The mean radius and contact density of an exciton in Haken's polaron potential, for l = 0

One particle moves in the 3D continuum with H = −½∇² + V, where V = −1/r − exp(−r/4)/(2r) − exp(−r/2)/(2r). Its lowest state with angular momentum l = 0 is ψ, with energy E₀. Enclose the mean radius ⟨r⟩ and the contact density 2π|ψ(0)|², using trial functions that are exp(−κr) times a polynomial of n terms. Bounds are rounded outwards. Widths are taken from the printed bounds; other table entries, intermediate steps and diagnostics use unrounded values.

The bound τ is rounded up, except where it multiplies another number. The table's energies E and the margin after “within” are rounded up too.

The exponentials are at most 1, so V ≥ −2/r, and the second l = 0 level is at least that Coulomb problem's, β = −1/2.

Take the radial trial function φ = g = exp(−2r). Averages over the density g²r² are [rᵏ exp(−μr)] = 32(k + 2)!/(4 + μ)^(k + 3). Hφ = hg, with h = 1/r − 2 − exp(−r/4)/(2r) − exp(−r/2)/(2r). So E = [h] = 2 − 2 − 256/289 − 64/81 = −39232/23409 ≈ −1.6759, and [h²] = 6247748/2223855 ≈ 2.80942, which before rounding leaves the variance σ² ≈ 0.00065887. By Temple and Eckart, φ's angle to ψ has tan θ ≤ τ = σ/(β − E) = 0.025668/1.1759 ≈ 0.02183.

A small angle alone does not bound an unbounded A. But expanding ⟨ψ|A|φ⟩ about either state shows that their means differ by at most τ(Δ + Δ_ψ), where Δ and Δ_ψ are the standard deviations of A in φ and ψ. For A = r, φ has ⟨A⟩ = 3/4 = 0.75 and ⟨A²⟩ = 3/4, so Δ = 0.4330. The gap limits ψ's spread: Aψ's excited part has the energy ½⟨A′²⟩, so Δ_ψ² ≤ ⟨A′²⟩/(2(β − E)) ≤ 0.6521². So ⟨A⟩ ≤ 0.7500 + 0.02183×(0.4330 + 0.6521) ≈ 0.7737. From below, A ≥ 0 is enough (Weinhold): ⟨A⟩ ≥ ⟨ψ|A|φ⟩²/0.7500 ≥ (0.7500 − 0.02183×0.4330)²/(0.7500(1 + τ²)) ≈ 0.7308.

Schwinger's identity gives 2π|ψ(0)|² = ⟨V′⟩, so take A = V′ = 1/r² + (1/(2r²) + 1/(8r)) exp(−r/4) + (1/(2r²) + 1/(4r)) exp(−r/2), which lies between 0 and 2/r² ≤ 16T by Hardy's inequality. For l = 0, the kinetic energy T obeys T/2 − 2/r ≥ −4, so T ≤ 2(H + 4). The error δ = φ − ψ cos θ has ‖δ‖² ≤ τ²/(1 + τ²) = 0.0004764 and, by Temple, ⟨δ|H − E₀|δ⟩ = E − E₀ ≤ σ²/(β − E) = 0.0005604. So ⟨δ|T|δ⟩ ≤ 2(0.000560 + 0.000476×2.324) ≈ 0.00334. In φ, ⟨A⟩ = 373064/23409 ≈ 15.94, and since √⟨A⟩ is a norm, cos θ √⟨A⟩ in ψ is within 0.231 of 3.992. That gives [14.1, 17.9] for 2π|ψ(0)|².

Each row takes the round κ with the least τ, in a range set by a numerical estimate of ⟨r⟩, with round coefficients up to n = 2 and Ritz vectors beyond, all evaluated in exact rationals. The times leave out the search:
n | κ | ms | E | σ | τ | ⟨r⟩ in φ | in ψ | ⟨V′⟩ in φ | in ψ
1 | 2 | 0.4 | −1.67593 | 0.0257 | 0.0219 | 0.7500 | [0.730, 0.774] | 15.94 | [14.1, 17.9]
2 | no smaller τ found | – | – | – | – | – | – | – | –
3 | 2 | 3 | −1.67625 | 0.00280 | 0.00238 | 0.7612 | [0.7590, 0.7638] | 15.63 | [15.43, 15.83]
4 | 2 | 5 | −1.67625 | 0.000668 | 0.000569 | 0.7612 | [0.7606, 0.7618] | 15.632 | [15.584, 15.680]
6 | 2 | 10 | −1.67625 | 2.12×10⁻⁵ | 1.81×10⁻⁵ | 0.761172 | [0.761156, 0.761192] | 15.6322 | [15.6306, 15.6338]

The last intervals are 0.0047% and 0.020% of their middles wide. Finite differences (uncertified) give ⟨r⟩ = 0.7612 and 2π|ψ(0)|² = 15.63, and the rest of the spectrum from −0.281, so β keeps 84% of the gap. The worked φ's true tan θ is 0.013, against 0.022. For ⟨r⟩, the true Δ_ψ is 0.442, against the last row's bound of 0.652. The worked φ's own value at the origin would give 16.00, and its ⟨V′⟩ is 15.94.